Building the Kantorovich potential of four dipoles on 11 sites of a honeycomb lattice

A finite lattice model has four dipoles, at most one per site. Along two unit vectors at 60°, the sites are A (2,0), B (3,0), C (3,1), D (4,1), E (2,2), F (4,2), G (0,3), H (2,3), J (3,3), K (0,4), L (1,4):

   A B
      C D
     E   F
  G   H J
   K L

The dipolar pair energy 216/r³ is rounded to w = 216, 42, 27, 12, 8, 5, 5 at squared distances r² = 1, 3, 4, 7, 9, 12, 13. The mean occupations are ρ = A 0.3, B 0.4, C 0.8, D 0.5, E 0.5, F 0.3, G 0.2, H 0.3, J 0.3, K 0.2, L 0.2. A plan is a mixture of configurations (lists of occupied sites) with these means, and V is the least mean repulsion of any plan. No quantum state with these occupations has less.

The pair energies are
    B   C   D   E   F  G   H   J   K   L
A 216  42  12  27   5 12   8   5   5   5
B     216  42  42  12  8  12   8   5   5
C         216 216  42 12  42  27   8  12
D              42 216  5  27  42   5   8
E                  27 42 216  42  27  42
F                      5  42 216   5  12
G                         27   8 216  42
H                            216  42 216
J                                 12  42
K                                    216

Given any potential u on the sites, call a configuration's repulsion minus its sum of u its net energy. If c is the lowest of the 330 net energies, averaging gives V ≥ c + Σ u_i ρ_i. Start from the Hartree potential Σ_{j≠i} w_ij ρ_j, rounded: u = A 149, B 293, C 355, D 303, E 326, F 243, G 104, H 297, J 210, K 130, L 171. The lowest is BDEJ, with c = 218 − 293 − 303 − 326 − 210 = −914, so V ≥ −914 + 1066.4 = 152.4.

If every lowest configuration has at most k dipoles in a set S, but ρ(S) > k, raising u on S by δ gains δ(ρ(S) − k), until a fuller configuration ties. Each step scans many sets for an S with a large gain. It lists the configurations that are lowest, then one that ties with them soonest and its present net energy.
1. S = CE has ρ = 1.3 but gets 1 from BDEJ. CEFL has 2 there, at 351 − 355 − 326 − 243 − 171 = −744, so δ = 170. Now u = (149, 293, 525, 303, 496, 243, 104, 297, 210, 130, 171), c = −1084, V ≥ 203.4.
2. S = ACDGHJKL has ρ = 2.8 but gets 2 from BDEJ, CEFL. ACFH has 3 there, at 181 − 149 − 525 − 243 − 297 = −1033, so δ = 51. Now u = (200, 293, 576, 354, 496, 243, 155, 348, 261, 181, 222), c = −1186, V ≥ 244.2.
3. S = BC has ρ = 1.2 but gets 1 from ACFH, BDEJ, CEFL. BCFH has 2 there, at 366 − 293 − 576 − 243 − 348 = −1094, so δ = 92. Now u = (200, 385, 668, 354, 496, 243, 155, 348, 261, 181, 222), c = −1278, V ≥ 262.6.
4. S = CDG has ρ = 1.5 but gets 1 from ACFH, BCFH, BDEJ, CEFL. CFGH has 2 there, at 170 − 668 − 243 − 155 − 348 = −1244, so δ = 34. Now u = (200, 385, 702, 388, 496, 243, 189, 348, 261, 181, 222), c = −1312, V ≥ 279.6.
5. S = ABCDFGJKL has ρ = 3.2 but gets 3 from ACFH, BCFH, BDEJ, CEFL, CFGH. BCJL has 4 there, at 310 − 385 − 702 − 261 − 222 = −1260, so δ = 52. Now u = (252, 437, 754, 440, 496, 295, 241, 348, 313, 233, 274), c = −1468, V ≥ 290.
6. S = CD has ρ = 1.3 but gets 1 from ACFH, BCFH, BCJL, BDEJ, CEFL, CFGH. CDGH has 2 there, at 329 − 754 − 440 − 241 − 348 = −1454, so δ = 14. Now u = (252, 437, 768, 454, 496, 295, 241, 348, 313, 233, 274), c = −1482, V ≥ 294.2.
7. S = ABCDEFGK has ρ = 3.2 but gets at most 3 from ACFH, BCFH, BCJL, BDEJ, CDGH, CEFL, CFGH. CEFK has 4 there, at 325 − 768 − 496 − 295 − 233 = −1467, so δ = 15. Now u = (267, 452, 783, 469, 511, 310, 256, 348, 313, 248, 274), c = −1527, V ≥ 297.2.
8. S = ABCDK has ρ = 2.2 but gets at most 2 from ACFH, BCFH, BDEJ, CDGH, CEFK, CEFL, CFGH. ACDH has 3 there, at 347 − 267 − 783 − 469 − 348 = −1520, so δ = 7. Now u = (274, 459, 790, 476, 511, 310, 256, 348, 313, 255, 274), c = −1541, V ≥ 298.6.
9. S = ABCEGL has ρ = 2.4 but gets 2 from ACDH, ACFH, BCFH, BCJK, BDEJ, CDGH, CEFK. BCGJ has 3 there, at 279 − 459 − 790 − 256 − 313 = −1539, so δ = 2. Now u = (276, 461, 792, 476, 513, 310, 258, 348, 313, 255, 276), c = −1545, V ≥ 299.4.
10. S = CDFJL has ρ = 2.1 but gets 2 from ACDH, ACFH, BCFH, BCGJ, BCJK, BDEJ, BDEL, CDGH, CEFK. BCFL has 3 there, at 299 − 461 − 792 − 310 − 276 = −1540, so δ = 5. Now u = (276, 461, 797, 481, 513, 315, 258, 348, 318, 255, 281), c = −1555, V ≥ 299.9.

The lowest configurations can now be mixed into ρ, and such a plan attains the bound:
probability | configuration | repulsion | sum of u
0.3 | ACDH | 42 + 12 + 8 + 216 + 42 + 27 = 347 | 1902
0.2 | BCGJ | 216 + 8 + 8 + 12 + 27 + 8 = 279 | 1834
0.2 | CEFK | 216 + 42 + 8 + 27 + 27 + 5 = 325 | 1880
0.1 | BDEJ | 42 + 42 + 8 + 42 + 42 + 42 = 218 | 1773
0.1 | BDEL | 42 + 42 + 5 + 42 + 8 + 42 = 181 | 1736
0.1 | CEFL | 216 + 42 + 12 + 27 + 42 + 12 = 351 | 1906
Hence V = 0.3·347 + 0.2·279 + 0.2·325 + 0.1·218 + 0.1·181 + 0.1·351 = 299.9, which is 233.31 below the mean field, Σ_{i<j} w_ij ρ_i ρ_j = 533.21. Relative to that 233.31, the gap was 63% initially, 24% after step 2, 4.2% after step 5, 0.56% after step 8 and 0.21% after step 9.

Other starting points would have given:
trial potential | u, rounded | lowest | V ≥ | gap
zero | 0, 0, 0, 0, 0, 0, 0, 0, 0, 0, 0 | ADJK, AFGL | 81 | 94%
the Fermi–Amaldi potential, 3/4 of Σ_{j≠i} w_ij ρ_j | 112, 220, 266, 227, 245, 182, 78, 223, 158, 98, 128 | BDEL | 161.1 | 59%
the potential of ρ less the one unit of charge nearest the site (its own first) | 50, 163, 312, 195, 218, 92, 35, 146, 77, 28, 50 | BDEL | 208.4 | 39%